A Delsarte–Yudin test of the axes through the matrices of PGL(2, 8) as a ground state of 1/r² on ℝP⁶³

N = 504 undirected axes in ℝ⁶⁴ act as classical particles. Two at an angle θ have the distance r = sin θ. The energy E sums 1/r² over all 126756 pairs, and E₀ is its minimum. The candidate is the axes through the Möbius maps of the projective line over GF(8), as orthogonal 8×8 matrices on the vectors of zero sum, scaled to unit Frobenius norm.

Bounds are rounded outwards (lower ones down, upper ones up). Unlike other decimals, differences from a bound (also as percentages) use its printed value.

If g⁻¹g′ fixes j points, the inner product of g and g′ is (j − 1)/8. Besides the identity, the group has 224 elements with j = 0, 63 elements with j = 1, 216 elements with j = 2. For axes these inner products are squared.

With t = cos²θ, a pair has f(t) = 1/(1 − t). The zonal polynomials of ℝP⁶³ are P₁ = (64t − 1)/63, P₂ = (1496t² − 132t + 1)/1365, P₃ = (22848t³ − 4760t² + 204t − 1)/18291, … Decimals are calculated from unrounded values, and then rounded.
t | partners n | f | P₁ | P₂ | P₃
0 | 63 | 1 | −1/63 | 1/1365 | −1/18291
1/64 | 440 | 64/63 | 0 | −17/33280 | 217/3567616
So E/N = ½ Σ n f = 32129/126. The candidate's structure factors S_k = 1 + Σ n P_k are S₁ = 0, S₂ = 3417/4160, S₃ = 456351/445952, so it's a 1-design. Any configuration's S_k are sums of squares, and for h = Σ c_k P_k,
2E/N = 504c₀ − h(1) + Σ n (f − h) + Σ_(k≥1) c_k S_k.
A bound needs h ≤ f and c₁, c₂, … ≥ 0.

Interpolating f at its own 0, 1/64, 1/64 gives Newton coefficients 1, 64/63, 4096/3969, and h = 2113/2079 + (1150/1071) P₁ + (33280/35343) P₂. It proves E₀/N ≥ 254.6053, and misses the candidate by (c₂S₂)/2 ≈ 0.387.

With S₁ = 0 the 503 partners have the mean t = 55/4024, so Jensen's inequality suggests a tangent nearby. At t = 1/73, f = 73/72 and f′ = 5329/5184, so the tangent is h = 4161/4096 + (37303/36864) P₁. The slack f − h = (5329/5184)(t − 1/73)²/(1 − t) is nonnegative on [0, 1). Hence E₀/N ≥ (504c₀ − h(1))/2 = (504 × 4161/4096 − 73/36)/2, and
254.98513 ≤ E₀/N ≤ 254.99207.

These bounds differ by 0.00694, which is 1.1% of the 0.631 saved over random positions. Of the slack, 87.7% comes from t = 0 and 12.3% from t = 1/64.